Bose–Hubbard model on the chain at filling 2

Each site of the infinite chain holds any number of bosons, n = b†b. A site has 2 neighbours.
H = −Σ_⟨ij⟩ K_ij + Σ u_i, with K_ij = b_i†b_j + h.c. and u = 5n(n − 1).
Bound e, the lowest energy per site at mean density ⟨n⟩ = 2.

Bounds and percentage ranges are rounded outwards (lower ends down, upper ends up). Gaps and other percentages come from the printed numbers.

Anderson's bound writes H as a sum of overlapping cluster Hamiltonians h, each at least its lowest level. A chemical potential handles the density: replacing u by v = u − 11n shifts e by −22. Each h conserves N = Σ n, so small N can be diagonalized (levels at or near the minimum are rounded down, to certified floors). For the tail of large N, h is bounded by a sum of one-site floors, since ±K_ij ≤ n_i + n_j.
A bond has h = −K₁₂ + ½(v₁ + v₂). On |2, 2⟩, |3, 1⟩, |4, 0⟩ (symmetrized) it is [−12, −2√3, 0; −2√3, −7, −2; 0, −2, 8]. For N = 0…4 the lowest levels are 0, −6.5, −11.702, −13.745, −13.8107. For whole n the floor is 2.5n² − 9n ≥ 3n − 14 on each end, so h ≥ 3N − 28, which is at least −13 from N = 5 on. So e ≥ 22 − 13.8107 ≥ 8.189.

For the star of bonds around a site, let h be 0.71u − 9.66n at the centre, plus the mean of 0.29u − 2.99n − K over its 2 neighbours. For N = 0…8 the lowest levels are 0, −9.721, −12.846, −14.731, −16.173, −16.71, −16.7196, −15.94, −14.573. For whole n the floor is 3.55n² − 14.21n ≥ 2n − 18.22 on the centre and 0.725n² − 2.72n ≥ 2n − 7.635 on each of 2 tips, so h ≥ 2N − 33.49, which is at least −15.49 from N = 9 on. The stars add up to H with u replaced by u − 12.65n, so e ≥ 25.3 − 16.7196 ≥ 8.580.

Trial states bound e from above. The best Gutzwiller product of one-site states that was found has probabilities P(0), P(1), … ≈ 0.001, 0.144, 0.712, 0.139, 0.004, <0.001, … with |⟨b⟩| = 1.06. From its unrounded amplitudes, on-site energy 11.5251 and hopping −2.2458 give e ≤ 9.280. Products of clusters of 2 sites, holding 1/2 of the bonds, give 9.134. A pair gas starts from n = 2 everywhere, with energy 10. Exciting a bond to (|3, 1⟩ + |1, 3⟩)/√2 costs Δ = 10, with matrix element τ = 2√3. Let ψ be the square root of a distribution that excites disjoint bonds with weight y² each, y = 0.27. As ψ ≥ 0 and no off-diagonal element of H is positive, other hops can be dropped, and a bond that is excited with probability w adds at most w(Δ − 2τ/y). The monomer–dimer recursion gives w ≥ 0.06004. With 1 bond per site that adds at most −0.940, so e ≤ 9.060. Matrix-product states of bond dimension 2, 4, 8 and 12 give 9.004, 8.851, 8.839 and 8.839.

In the table, a cluster's bonds first have equal weights within a class, each with its share of its ends. Then each u, n and bond gets its own weight. The chemical potential is optimized for every entry. Sectors up to the listed N are certified one by one, on symmetric states, which hold the lowest level by Perron–Frobenius. Gaps from the reweighted bounds to 8.839 are relative to T = 2.23, the size of the hopping energy in the matrix-product state.
clusters | sites | N ≤ | states in the largest sector | e ≥ (equal) | e ≥ (reweighted) | gap | seconds
bonds | 2 | 24 | 13 | 8.189 | 8.189 | 29% | 0.05
stars | 3 | 9 | 30 | 8.535 | 8.580 | 12% | 0.07
4 consecutive sites | 4 | 12 | 231 | 8.639 | 8.707 | 5.9% | 0.2
5 consecutive sites | 5 | 18 | 3685 | 8.689 | 8.762 | 3.5% | 1
6 consecutive sites | 6 | 21 | 32890 | 8.719 | 8.790 | 2.2% | 9

Once averaged over the lattice's symmetries, a state has the same ⟨n⟩, ⟨u⟩ and ⟨K⟩ throughout each class, and reweighting exploits that. The optimum of the equally weighted 6 consecutive sites has these uncertified averages:
part | averages | its best share of the class's u or K
α: 2 sites of degree 1 | ⟨n⟩ = 2.00, ⟨u⟩ = 10.90 | 0.03
β: 2 sites of degree 2 | ⟨n⟩ = 2.00, ⟨u⟩ = 11.22 | 0.33
γ: 2 sites of degree 2 | ⟨n⟩ = 2.00, ⟨u⟩ = 11.10 | 0.64
2 bonds α–β | ⟨K⟩ = 2.56 | 0.17
2 bonds β–γ | ⟨K⟩ = 2.28 | 0.50
1 bond γ–γ | ⟨K⟩ = 2.26 | 0.33
After reweighting, ⟨u⟩ = 11.16 on sites and ⟨K⟩ = 2.37 on bonds. Leaving the weights of n, of u or of the bonds unoptimized gives 8.734, 8.727 or 8.739. With all weights free, also making equivalent sites agree on every P(n) up to n = 5 adds nothing visible. At the reweighted optimum (8.790) the 6-site cluster has N = 12, and P(n) ≈ 0.001, 0.111, 0.778, 0.108, 0.002, <0.001, … on a site of degree 2, against 0.001, 0.102, 0.795, 0.100, 0.002, <0.001, … in the matrix-product state. Thus 8.790 ≤ e ≤ 8.839, and the Gutzwiller bound is too high by 19% to 22% of T.

With the hopping scaled by s, using reweighted 5 consecutive sites:
s | e ≥ | Gutzwiller e ≤ | its largest |⟨b⟩|
1/4 | 9.924 (limited by the tail) | 10.000 | 0
1/2 | 9.695 | 10.000 | 0
3/4 | 9.303 | 9.770 | 0.89
5/4 | 8.111 | 8.671 | 1.14
3/2 | 7.388 | 7.993 | 1.19
2 | 5.818 | 6.510 | 1.24
As e is concave in s, the true hopping energy at s = 1 is at least (7.388 − 8.839)/0.5 = −2.902 and at most (8.839 − 9.303)/0.25 = −1.856.